Certifying the spin gap of aniline in the Hubbard model

The molecule is C₆H₇N, with the SMILES Nc1ccccc1. Its seven heavy atoms, numbered in that order, have one π orbital each, and the seven bonds are 1–2–…–7 and 2–7. The Hamiltonian is H = −t Σ hᵢⱼ + Σ εᵢnᵢ + U Σ nᵢ↑nᵢ↓, where hᵢⱼ = Σσ (c†ᵢσ cⱼσ + h.c.) hops along a bond. Here t = 1 and U = 1, so energies are in units of t. The site energy εᵢ is −2 on nitrogen 1, and 0 elsewhere.

For eight π electrons in this finite lattice model, E(S) is the lowest energy with total spin S. Which spin lies lowest, and by how much?

Bounds are rounded outwards (lower ones down, upper ones up). Gaps and percentages come from the rounded numbers.

The Hückel levels are −2.609, −1.790, −1, −0.755, 1, 1.108 and 2.047, so eight free electrons close a shell below a gap of 1.755. Atom by atom, the frontier orbitals are (0.38, −0.48, −0.37, 0.20, 0.52, 0.20, −0.37) at −0.755 and (0, 0, 0.50, −0.50, 0, 0.50, −0.50) at 1.

S | multiplets | free electrons | E(S) ≤ (numerical eigenvector)
0 | 490 | −12.31 | −9.954
1 | 588 | −10.55 | −8.377
2 | 140 | −8.45 | −6.702
3 | 7 | −4.61 | −3.609

The trial states suggest Δ = E(1) − E(0) ≈ 1.577, but a positive lower bound on Δ needs a lower bound on E(1) above −9.954. We minimize ⟨H⟩ over moments for which ⟨A†B⟩ is a positive semidefinite matrix, and verify the dual solution in interval arithmetic. The sector enters as ⟨A†Z⟩ = 0 for Z = Σnᵢ − 8 and the total Sᶻ − S and S⁺, which annihilate a multiplet's top state. Moments are averaged over the symmetry (3↔7, 4↔6). Rung 0 draws A and B from 1, cᵢσ, nᵢ, nᵢ↑nᵢ↓, cᵢ↑cᵢ↓ and the spins Sᵢ, and each later rung adds a family, all together with adjoints, spin-rotated images and i ↔ j.

rung | added | moments | seconds | E(0) ≥ | E(1) ≥ | Δ ≥ | Δ ≤
0 | – | 99 and 178 | 0.2 | −11.304 | −9.472 | 0.482 | 2.927
1 | nᵢ↓cᵢ↑ on the 7 atoms | 136 and 252 | 0.3 | −10.011 | −8.661 | 1.293 | 1.634
2 | Sᶻᵢcⱼ↑ + S⁻ᵢcⱼ↓ on the 7 bonds | 250 and 491 | 0.8 | −9.978 | −8.502 | 1.452 | 1.601
3 | Sᶻᵢcₖ↑ + S⁻ᵢcₖ↓ on the 8 pairs i, k two bonds apart | 448 and 950 | 2.9 | −9.970 | −8.479 | 1.475 | 1.593
4 | c†c and cc on all 21 pairs (the D, Q and G conditions) | 703 and 1619 | 13 | −9.958 | −8.390 | 1.564 | 1.581

Rung 0 is the first to prove Δ > 0, and the last bracket is 1.1% as wide as the expected gap. For the other spins, rung 0 without the condition on S⁺ gives E(S) ≥ −7.443 for all S ≥ 2. So the ground state is a singlet, and these bounds put every other spin at least 1.564 higher. Here the sectors are small enough for verified Cholesky factorizations of H − E. With the numerical eigenvectors they give −9.9543 ≤ E(0) ≤ −9.9542 and −8.3779 ≤ E(1) ≤ −8.3778, so 1.5763 ≤ Δ ≤ 1.5765. The differences of each rung's two lower bounds, 1.350, 1.476, 1.491 and 1.568 from rung 1 on, are only estimates. At rung 4, a rotation-invariant mixture with only ⟨S²⟩ ≥ 2 has 703 moments and gives E(1) ≥ −8.957, a loss of 0.567. Keeping Sᶻ = 1 but dropping the condition on S⁺ gives −8.390, with no loss at these digits.

Some uncertified moments at rung 4, beside the symmetry-averaged trial states', are:

moment | S = 0, optimum | S = 0, trial | S = 1, optimum | S = 1, trial
⟨Sᶻ₁⟩ | 0.000 | 0.000 | 0.089 | 0.087
⟨Sᶻ₂⟩ | 0.000 | 0.000 | 0.211 | 0.235
⟨Sᶻ₃⟩ | 0.000 | 0.000 | 0.130 | 0.116
⟨Sᶻ₄⟩ | 0.000 | 0.000 | 0.101 | 0.090
⟨Sᶻ₅⟩ | 0.000 | 0.000 | 0.238 | 0.266
⟨h₁₂⟩ | 0.696 | 0.696 | 0.818 | 0.777
⟨h₂₃⟩ | 1.234 | 1.234 | 0.780 | 0.748
⟨h₃₄⟩ | 1.332 | 1.333 | 1.313 | 1.404
⟨h₄₅⟩ | 1.305 | 1.305 | 0.888 | 0.832
electrons per orbital at −1.000 | 1.983 | 1.985 | 1.819 | 1.815
electrons per orbital at −0.755 | 1.985 | 1.987 | 1.170 | 1.173
electrons per orbital at 1.000 | 0.018 | 0.016 | 0.317 | 0.186
electrons per orbital at 1.108 | 0.017 | 0.015 | 0.700 | 0.829